Exact dimer ground states of a spin-(2, 2, ½) chain with one dimer and a lone spin per cell

Each cell n ∈ ℤ has spins aₙ, bₙ and cₙ of lengths 2, 2 and ½ (ħ = 1), in that order. With Tₙ = aₙ + bₙ,

H = D + λV, D = Σₙ 0.5 Tₙ², V = Σₙ [bₙ·Tₙ₊₁ + 2 cₙ·Tₙ₊₁ + cₙ·Tₙ + bₙ₊₁·Tₙ].

Singlets on these dimers have energy 0. Bracket the range −λ₋ ≤ λ ≤ λ₊ in which no state is lower.

Bounds are rounded outwards (lower ones down, upper ones up), but values after ≈ are rounded to the nearest. Percentages come from the printed bounds.

If C is a spin, or a sum of spins, outside a dimer of total spin T, and has length at most ℓ, then −r T²/2 ≤ C·T ≤ ℓ T²/2, with r = 1 for ℓ = ½ and ℓ + 1 otherwise, the triplet being the worst case. H ≥ 0 as long as each dimer's term in D pays for its terms in λV.

For λ > 0, the terms of V, grouped by dimer, obey (bₙ₋₁ + cₙ₋₁ + cₙ + bₙ₊₁)·Tₙ + cₙ₋₁·Tₙ ≥ −(6 + 1) Tₙ²/2, so λ₊ ≥ 1/7.

Any state with ⟨λV⟩ < 0 wins once |λ| > ⟨D⟩/|⟨V⟩|. Trial states that gained little or nothing are left out. As a product state that repeats every two cells, couple c₁ + b₂ (spin 5/2) with a₂ to total spin ½, pointing down, so that ⟨c₁·a₂⟩ = −7/5, ⟨a₂·b₂⟩ = −28/5, ⟨cᶻ₁⟩ = −7/30, ⟨bᶻ₂⟩ = −14/15 and ⟨aᶻ₂⟩ = 2/3; likewise c₂ + b₃ with a₃, pointing up. Per cell this has ⟨D⟩ = 2/5 and ⟨V⟩ = −34/25, so λ₊ ≤ 5/17 ≈ 0.2941. The best state of a finite run, with singlets and unpolarized lone spins elsewhere, gives λ₊ ≤ 0.2812 on a₁…b₂ (total spin ½), 0.2254 on c₁…b₃ (0) and 0.2206 on c₁…c₃ (½). Matrix-product states of bond dimension χ give λ₊ ≤ 0.6619/3.2939 ≤ 0.201 (χ = 8), 0.3888/2.0753 ≤ 0.1874 (χ = 16) and 0.3845/2.0763 ≤ 0.1852 (χ = 32). Sharing each term among its copies in a cluster, equally or optimally, gives these lower bounds on λ₊:

best cluster tried of each length | equal shares | optimized | short of 0.1852 by | time
a₁…b₂ | 0.140 | 0.1429 | 23% | 0.09 s
c₁…b₃ | 0.140 | 0.1429 | 23% | 0.2 s
b₁…b₃ | 0.134 | 0.156 | 16% | 4 s

So 0.156 ≤ λ₊ ≤ 0.1852. The lower bound comes from the row b₁…b₃, and the upper from the state with χ = 32, by separate certificates that are not printed.

For λ < 0, the terms of −V, grouped by dimer, obey −(bₙ₋₁ + cₙ₋₁ + cₙ + bₙ₊₁)·Tₙ − cₙ₋₁·Tₙ ≥ −(5 + 1/2) Tₙ²/2, so λ₋ ≥ 2/11.

As a product state that repeats every cell, point a₁, b₁, c₁ up. Per cell this has ⟨D⟩ = 10 and ⟨V⟩ = 22, so λ₋ ≤ 5/11 ≈ 0.4545. Finite runs give λ₋ ≤ 0.4075 on a₁…b₂ (total spin 3/2), 0.3436 on c₁…b₃ (2) and 0.3217 on c₁…c₃ (5/2). Matrix-product states give λ₋ ≤ 2.3768/8.0997 ≤ 0.2935 (χ = 4), 1.1380/4.5222 ≤ 0.2517 (χ = 8), 0.6420/2.7056 ≤ 0.2373 (χ = 16) and 0.6276/2.6508 ≤ 0.2368 (χ = 32). Clusters give these lower bounds on λ₋:

best cluster tried of each length | equal shares | optimized | short of 0.2368 by | time
a₁…b₂ | 0.203 | 0.205 | 13% | 0.08 s
c₁…b₃ | 0.202 | 0.205 | 13% | 0.2 s
b₁…b₃ | 0.172 | 0.207 | 13% | 4 s

So 0.207 ≤ λ₋ ≤ 0.2368. The lower bound comes from the row b₁…b₃, and the upper from the state with χ = 32, by separate certificates that are not printed.